Lowest level of a polyomino of 15 squares with free and repulsive walls

· · · A B
C D E F G
H I J · K
L M · · ·
N O · · ·

In the union of these 15 unit squares, a particle has the energy ∫|∇ψ|² + ∮αψ², so that ∂ψ/∂n + αψ = 0 on the boundary. Here α = 0.5 along the bottom of NO; and α = 0 (free, or Neumann) on every other wall. Bound the lowest eigenvalue λ, in the continuum. Then bound the probabilities of some well-occupied squares.

Bounds, including those on probabilities, are rounded outwards (lower ones down, upper ones up). Gaps and the probabilities' ranges come from the printed bounds.

A constant ψ gives λ ≤ (0.5×2)/15 = 1/15. Along a straight run of squares, the energy per unit probability is at least the lowest level of an interval with the same length and end coefficients.

direction | runs | length | α at the ends | level ≥
along x | AB, LM, NO | 2 | 0, 0 | 0
along x | CDEFG | 5 | 0, 0 | 0
along x | HIJ | 3 | 0, 0 | 0
along x | K | 1 | 0, 0 | 0
along y | AF, EJ | 2 | 0, 0 | 0
along y | BGK | 3 | 0, 0 | 0
along y | CHLN, DIMO | 4 | 0, 0.5 | 0.0724

No square's two runs are cheaper than A's, so slicing gives only λ ≥ 0.

From above, try a piecewise bilinear ψ with these corner values:

 ·  ·  · 19 19 20
15 15 16 18 19 20
14 14 16 17 19 20
12 13 14 16 20 20
10 10 10  ·  ·  ·
 7  7  7  ·  ·  ·

Summed over A to O, ∫|∇ψ|² = (4 + 6 + 6 + 16 + 16 + 16 + 6 + 16 + 28 + 28 + 4 + 40 + 76 + 54 + 54)/6 = 185/3 and ∫ψ² = (12658 + 13692 + 7572 + 8380 + 10108 + 11998 + 13692 + 6328 + 7324 + 8944 + 14044 + 4576 + 5008 + 2628 + 2628)/36 = 32395/9. The integral of ψ² is 98 where α = 0.5. So λ ≤ 996/32395 ≤ 0.03075.

Hersch's method gives each shared edge its own number p, and adds p∫ψ² over that edge to the energy on one side and −p∫ψ² on the other, which changes nothing in total. Each square then separates into intervals with these Robin coefficients at their ends (α at walls), and λ is at least the lowest square's level. The table gives each interval's two coefficients and its ground state, with rounded constants and coordinates measured within the square, and adds up the exact levels, each rounded down.

square | x ends: ground state | y ends: ground state | level ≥
A | (0, −0.029): cosh(0.171x) | (0.059, 0): cos(0.241(1−y)) | −0.0293 + 0.0578 = 0.0285
B | (0.029, 0): cos(0.169(1−x)) | (0, 0): 1 | 0.0287
C | (0, −0.058): cosh(0.243x) | (0.09, 0): cos(0.296(1−y)) | −0.0592 + 0.0873 = 0.0281
D | (0.058, −0.094): cosh(0.205x + 0.29) | (0.072, 0): cos(0.265(1−y)) | −0.0420 + 0.0703 = 0.0283
E | (0.094, −0.159): cosh(0.286x + 0.34) | (0.114, 0): cos(0.331(1−y)) | −0.0818 + 0.1097 = 0.0279
F | (0.159, −0.058): cos(0.298x − 0.49) | (0, −0.059): cosh(0.245y) | 0.0887 − 0.0602 = 0.0285
G | (0.058, 0): cos(0.239(1−x)) | (−0.028, 0): cosh(0.168(1−y)) | 0.0568 − 0.0283 = 0.0285
H | (0, −0.047): cosh(0.219x) | (0.186, −0.09): cos(0.277y − 0.59) | −0.0478 + 0.0767 = 0.0289
I | (0.047, −0.154): cosh(0.344x + 0.14) | (0.245, −0.072): cos(0.383y − 0.57) | −0.1185 + 0.1468 = 0.0283
J | (0.154, 0): cos(0.383(1−x)) | (0, −0.114): cosh(0.344y) | 0.1464 − 0.1185 = 0.0279
K | (0, 0): 1 | (0, 0.028): cos(0.167y) | 0.0277
L | (0, −0.034): cosh(0.185x) | (0.308, −0.186): cos(0.249y − 0.89) | −0.0344 + 0.0621 = 0.0277
M | (0.034, 0): cos(0.183(1−x)) | (0.318, −0.245): sinh(0.0692y + 0.22) | 0.0336 − 0.0048 = 0.0288
N | (0, −0.007): cosh(0.0838x) | (0.5, −0.308): sin(0.189y + 0.36) | −0.0071 + 0.0357 = 0.0286
O | (0.007, 0): cos(0.0836(1−x)) | (0.5, −0.318): sin(0.147y + 0.29) | 0.0069 + 0.0216 = 0.0285

Hence λ ≥ 0.0277, set by K and L. Subdividing tightens this. Each row below uses the optimal p on its grid for the lower bound, and Rayleigh–Ritz with piecewise biquadratic functions for the upper one. Graded parts grow as 1:3:5:… from both ends.

parts per side | numbers p | functions | lower | upper | gap/upper | time
1 | 19 | 83 | 0.02839 | 0.02902 | 2.2% | 6 ms
2 equal | 98 | 285 | 0.02864 | 0.02893 | 1.0% | 10 ms
4 graded | 436 | 1049 | 0.028802 | 0.028883 | 0.28% | 30 ms
8 graded | 1832 | 4017 | 0.028853 | 0.028875 | 0.076% | 0.1 s
16 graded | 7504 | 15713 | 0.0288676 | 0.0288732 | 0.019% | 0.5 s

Add a potential ±v where the ground state has probability P. As a trial state it gives λ(±v) ≤ λ ± vP, so with λ ≤ 0.0288732, Hersch's lower bounds on λ(+v) and λ(−v) confine P.

place | v | λ(+v) ≥ | λ(−v) ≥ | proved range of P | best trial state
K | 0.01 | 0.0299759 | 0.0277239 | 11.0% to 11.5% | 11.3%
B | 0.01 | 0.0299451 | 0.0277652 | 10.7% to 11.1% | 10.9%
A | 0.01 | 0.0298977 | 0.0278166 | 10.2% to 10.6% | 10.4%
F | 0.02 | 0.0307951 | 0.0269067 | 9.6% to 9.9% | 9.7%